The spin of six strongly repelling electrons on a seven-site cluster with 12 bonds

The seven sites have one orbital each, and the 12 bonds are 1–2–…–7, 1–7, 2–7, 3–5, 3–6, 3–7 and 4–7. The Hamiltonian is H = −t Σ hᵢⱼ + U Σ nᵢ↑nᵢ↓, where hᵢⱼ = Σσ (c†ᵢσ cⱼσ + h.c.) hops along a bond. Here t = −1, so energies are in units of |t|.

This finite Hubbard model holds six electrons, and E(S) is its lowest energy with total spin S. Which spin does the ground state have at large U, and from which U on can that be proved?

Each U that suffices for the proof is rounded up, as are bounds marked ≤, and any U up to which a trial state wins is rounded down. Ratios and percentages come from the printed numbers.

The one-electron levels are −2.20280, −1.75463, −0.59757, −0.50951, 0, 1.38605 and 3.67846. The fully polarized state fills the lowest six, for an energy of −3.6785 at any U. There is one hole, and the product of the matrix elements −t is positive around every loop, so Nagaoka's theorem puts that state among the lowest at U = ∞. Let T be the hopping, P project on states with no doubly occupied site, and Q = 1 − P. At U = ∞ only PTP is left.

S | multiplets in P | in Q | lowest of T | lowest of PTP
0 | 35 | 455 | −9.1100 | −3.2066
1 | 63 | 525 | −9.0219 | −3.5000
2 | 35 | 105 | −7.2673 | −3.6129
3 | 7 | 0 | −3.6785 | −3.6785

The septet wins at U = ∞, and since that state feels no repulsion, its energy E* ≈ −3.6785 is an upper bound at every U. For another spin, let γ be the height of PTP above E*, and κ the depth of T below E*, so that Q(H − E*)Q ≥ U − κ. With B = QTP, the Schur complement shows that this spin lies above E* once U > κ + ‖B(PTP − E*)⁻¹B†‖, and more crudely once U > κ + ‖B‖²/γ. For S = 2 the crude value is about 3.5888 + 16.92/0.0656. Keeping all of QHQ gives the exact U at which the spin passes E*. Each value is rounded up and verified (0.3 s in all), and covers every larger U.

S | κ | γ | ‖B‖² | U that suffices: crude | with the resolvent | with all of QHQ
0 | 5.4315 | 0.4719 | 25.29 | 59.1 | 30.8 | 24.2
1 | 5.3434 | 0.1785 | 23.06 | 135 | 44.1 | 37.7
2 | 3.5888 | 0.0656 | 16.92 | 262 | 57.5 | 52.9

So the ground state is a septet for every U ≥ 52.9. The crude test asks for 5.0 times that, and the resolvent for 1.09 times. Trial states show where full polarization fails. Moving the top electron to the lowest orbital with its spin reversed gains 3.5889, and costs U times the double occupancy Σ⟨nᵢ↑⟩⟨nᵢ↓⟩ = 0.6454×0.0200 + 0.6538×0.0583 + 0.7239×0.0144 + 2×0.8090×0.2285 + 0.6653×0.1440 + 0.6935×0.3062 ≈ 0.739. A Gutzwiller factor g on the doubly occupied amplitudes trades one for the other.

g | ⟨T⟩ − E* ≤ | double occupancy ≤ | beats E* for U <
1 | −3.5888 | 0.73940 | 4.85
0.7 | −3.4118 | 0.58164 | 5.86
0.5 | −2.9013 | 0.41498 | 6.99
0.3 | −1.7540 | 0.20342 | 8.62
0.2 | −0.8869 | 0.10193 | 8.70
0.1 | 0.1138 | 0.02760 | never

The best state with one reversed spin beats E* up to U = 52.8. The threshold for full polarization therefore lies between 52.8 and 52.9. The table's best Gutzwiller state gets to 16% of the latter. Uncertified values of E(S) − E*, for the spins that depend on U, are:

U | S = 0 | S = 1 | S = 2
2 | −3.225 | −3.291 | −2.285
5 | −1.632 | −1.617 | −1.116
10 | −0.675 | −0.686 | −0.454
20 | −0.099 | −0.180 | −0.143
50 | 0.248 | 0.045 | −0.004
100 | 0.361 | 0.113 | 0.032
200 | 0.417 | 0.146 | 0.049

Other electron numbers N < 7 go the same way.

N | E* | other S | κ | γ | ‖B‖² | U with the resolvent | with all of QHQ
2 | −3.9574 (S = 1) | 0 | 0.4482 | 0.2598 | 15.62 | 8.25 | 3.85
3 | −4.9185 (S = 1/2) | 3/2 | −0.3635 | 0.3635 | 0.00 | 0 | 0
4 | −5.4456 (S = 0) | 1 | 1.3122 | 0.0939 | 17.71 | 44.1 | 39.8
4 | the same | 2 | −0.3811 | 0.3811 | 0.00 | 0 | 0
5 | −5.0645 (S = 5/2) | 1/2 | 3.4479 | 0.2427 | 23.80 | 26.7 | 21.4
5 | the same | 3/2 | 2.2028 | 0.1186 | 17.77 | 41.6 | 37.6